Testing 14 moments of four fermion modes

The c are fermion operators, and n = c†c. Does any state have these means?
  (a) ⟨n₂⟩ = 0.34, ⟨n₃⟩ = 0.42, ⟨n₄⟩ = 0.72, ⟨n₁n₂⟩ = 0.18, ⟨n₁n₃⟩ = 0.02, ⟨n₁n₄⟩ = 0.32, ⟨c†₂c₃⟩ = −0.22, ⟨c†₂c₄⟩ = 0.08, ⟨c†₃c₄⟩ = −0.16, ⟨n₁c†₂c₃⟩ = −0.06, ⟨n₁c†₂c₄⟩ = 0.24, ⟨n₁c†₃c₄⟩ = −0.08, ⟨n₃c†₁c₂⟩ = 0.06, ⟨n₃c†₁c₄⟩ = 0.08
  (b) ⟨n₂⟩ = 0.24, ⟨n₃⟩ = 0.76, ⟨n₄⟩ = 0.56, ⟨n₁n₂⟩ = 0.04, ⟨n₁n₃⟩ = 0.36, ⟨n₁n₄⟩ = 0.04, ⟨c†₂c₃⟩ = −0.36, ⟨c†₂c₄⟩ = −0.16, ⟨c†₃c₄⟩ = −0.16, ⟨n₁c†₂c₃⟩ = −0.12, ⟨n₁c†₂c₄⟩ = −0.04, ⟨n₁c†₃c₄⟩ = 0.12, ⟨n₃c†₁c₂⟩ = 0.12, ⟨n₃c†₁c₄⟩ = −0.36
  (c) ⟨n₂⟩ = 0.74, ⟨n₃⟩ = 0.5, ⟨n₄⟩ = 0.16, ⟨n₁n₂⟩ = 0.54, ⟨n₁n₃⟩ = 0.26, ⟨n₁n₄⟩ = 0, ⟨c†₂c₃⟩ = 0.32, ⟨c†₂c₄⟩ = −0.2, ⟨c†₃c₄⟩ = −0.18, ⟨n₁c†₂c₃⟩ = 0.22, ⟨n₁c†₂c₄⟩ = −0.1, ⟨n₁c†₃c₄⟩ = 0, ⟨n₃c†₁c₂⟩ = 0.02, ⟨n₃c†₁c₄⟩ = −0.2
  (d) ⟨n₂⟩ = 0.85, ⟨n₃⟩ = 0.1, ⟨n₄⟩ = 0.4, ⟨n₁n₂⟩ = 0.05, ⟨n₁n₃⟩ = 0.05, ⟨n₁n₄⟩ = 0.05, ⟨c†₂c₃⟩ = 0.25, ⟨c†₂c₄⟩ = 0.05, ⟨c†₃c₄⟩ = 0.05, ⟨n₁c†₂c₃⟩ = 0.05, ⟨n₁c†₂c₄⟩ = 0.25, ⟨n₁c†₃c₄⟩ = 0.05, ⟨n₃c†₁c₂⟩ = 0, ⟨n₃c†₁c₄⟩ = −0.15

(a) For A = x₁·c†₁c₂ + x₂·c†₁c₃ + x₃·c†₁c₄ + x₄·n₃ with real x, every state has ⟨A†A⟩ = xᵀMx ≥ 0 (the G condition). Here Mᵢⱼ is the real part of ⟨Oᵢ†Oⱼ⟩, for the operators O in A. The given means are real, so the adjoint of each operator has the same mean:
  M₁₁ = ⟨n₂⟩ − ⟨n₁n₂⟩; M₁₂ = ⟨c†₂c₃⟩ − ⟨n₁c†₂c₃⟩; M₁₃ = ⟨c†₂c₄⟩ − ⟨n₁c†₂c₄⟩; M₁₄ = ⟨n₃c†₁c₂⟩
  M₂₂ = ⟨n₃⟩ − ⟨n₁n₃⟩; M₂₃ = ⟨c†₃c₄⟩ − ⟨n₁c†₃c₄⟩; M₂₄ = 0
  M₃₃ = ⟨n₄⟩ − ⟨n₁n₄⟩; M₃₄ = ⟨n₃c†₁c₄⟩
  M₄₄ = ⟨n₃⟩
With the given numbers, M = [[0.16, −0.16, −0.16, 0.06], [−0.16, 0.4, −0.08, 0], [−0.16, −0.08, 0.4, 0.08], [0.06, 0, 0.08, 0.42]]. No principal 2 × 2 minor is negative. Completing squares,
  50xᵀMx = (4/5)(−2x₁ + 5x₂ − x₃)² + (3/40)(8x₁ − 16x₃ + 5x₄)² + (1/1224)(80x₃ + 153x₄)² − (800/153)x₃².

The squared forms are independent, so a negative coefficient makes xᵀMx negative for some x, and no state has these means. For example, A = −n₃ + 3c†₁c₂ + c†₁c₃ + 2c†₁c₄ demands 9⟨n₂⟩ + 2⟨n₃⟩ + 4⟨n₄⟩ + 6⟨c†₂c₃⟩ + 12⟨c†₂c₄⟩ + 4⟨c†₃c₄⟩ − 9⟨n₁n₂⟩ − ⟨n₁n₃⟩ − 4⟨n₁n₄⟩ − 6⟨n₁c†₂c₃⟩ − 12⟨n₁c†₂c₄⟩ − 4⟨n₁c†₃c₄⟩ − 6⟨n₃c†₁c₂⟩ − 4⟨n₃c†₁c₄⟩ ≥ 0, but 9·0.34 + 2·0.42 + 4·0.72 + 6·(−0.22) + 12·0.08 + 4·(−0.16) − 9·0.18 − 0.02 − 4·0.32 − 6·(−0.06) − 12·0.24 − 4·(−0.08) − 6·0.06 − 4·0.08 = −0.02.

(b) With the given numbers, M = [[0.2, −0.24, −0.12, 0.12], [−0.24, 0.4, −0.28, 0], [−0.12, −0.28, 0.52, −0.36], [0.12, 0, −0.36, 0.76]]. Completing squares,
  25xᵀMx = (1/10)(−6x₁ + 10x₂ − 7x₃)² + (1/35)(7x₁ − 36x₃ + 15x₄)² + (1/616)(45x₃ + 88x₄)² − (2835/88)x₃².

No state has these means: A = c†₁c₂ + c†₁c₃ + c†₁c₄ demands ⟨n₂⟩ + ⟨n₃⟩ + ⟨n₄⟩ + 2⟨c†₂c₃⟩ + 2⟨c†₂c₄⟩ + 2⟨c†₃c₄⟩ − ⟨n₁n₂⟩ − ⟨n₁n₃⟩ − ⟨n₁n₄⟩ − 2⟨n₁c†₂c₃⟩ − 2⟨n₁c†₂c₄⟩ − 2⟨n₁c†₃c₄⟩ ≥ 0, but 0.24 + 0.76 + 0.56 + 2·(−0.36) + 2·(−0.16) + 2·(−0.16) − 0.04 − 0.36 − 0.04 − 2·(−0.12) − 2·(−0.04) − 2·0.12 = −0.16.

(c) With the given numbers, M = [[0.2, 0.1, −0.1, 0.02], [0.1, 0.24, −0.18, 0], [−0.1, −0.18, 0.16, −0.2], [0.02, 0, −0.2, 0.5]]. Completing squares,
  50xᵀMx = (1/12)(5x₁ + 12x₂ − 9x₃)² + (5/4)(−x₁ + x₃ − 8x₄)² + (1/60)(20x₁ − 27x₄)² − (1343/20)x₄².

No state has these means: A = n₃ + c†₁c₃ + 2c†₁c₄ demands 2⟨n₃⟩ + 4⟨n₄⟩ + 4⟨c†₃c₄⟩ − ⟨n₁n₃⟩ − 4⟨n₁n₄⟩ − 4⟨n₁c†₃c₄⟩ + 4⟨n₃c†₁c₄⟩ ≥ 0, but 2·0.5 + 4·0.16 + 4·(−0.18) − 0.26 + 4·(−0.2) = −0.14.

(d) With the given numbers, M = [[0.8, 0.2, −0.2, 0], [0.2, 0.05, 0, 0], [−0.2, 0, 0.35, −0.15], [0, 0, −0.15, 0.1]]. Completing squares,
  20xᵀMx = (4x₁ + x₂)² + (1/2)(−3x₃ + 2x₄)² + (1/10)(−8x₁ + 5x₃)² − (32/5)x₁².

No state has these means: A = n₃ + c†₁c₂ − 2c†₁c₃ + c†₁c₄ demands ⟨n₂⟩ + 5⟨n₃⟩ + ⟨n₄⟩ − 4⟨c†₂c₃⟩ + 2⟨c†₂c₄⟩ − 4⟨c†₃c₄⟩ − ⟨n₁n₂⟩ − 4⟨n₁n₃⟩ − ⟨n₁n₄⟩ + 4⟨n₁c†₂c₃⟩ − 2⟨n₁c†₂c₄⟩ + 4⟨n₁c†₃c₄⟩ + 2⟨n₃c†₁c₂⟩ + 2⟨n₃c†₁c₄⟩ ≥ 0, but 0.85 + 5·0.1 + 0.4 − 4·0.25 + 2·0.05 − 4·0.05 − 0.05 − 4·0.05 − 0.05 + 4·0.05 − 2·0.25 + 4·0.05 + 2·(−0.15) = −0.05.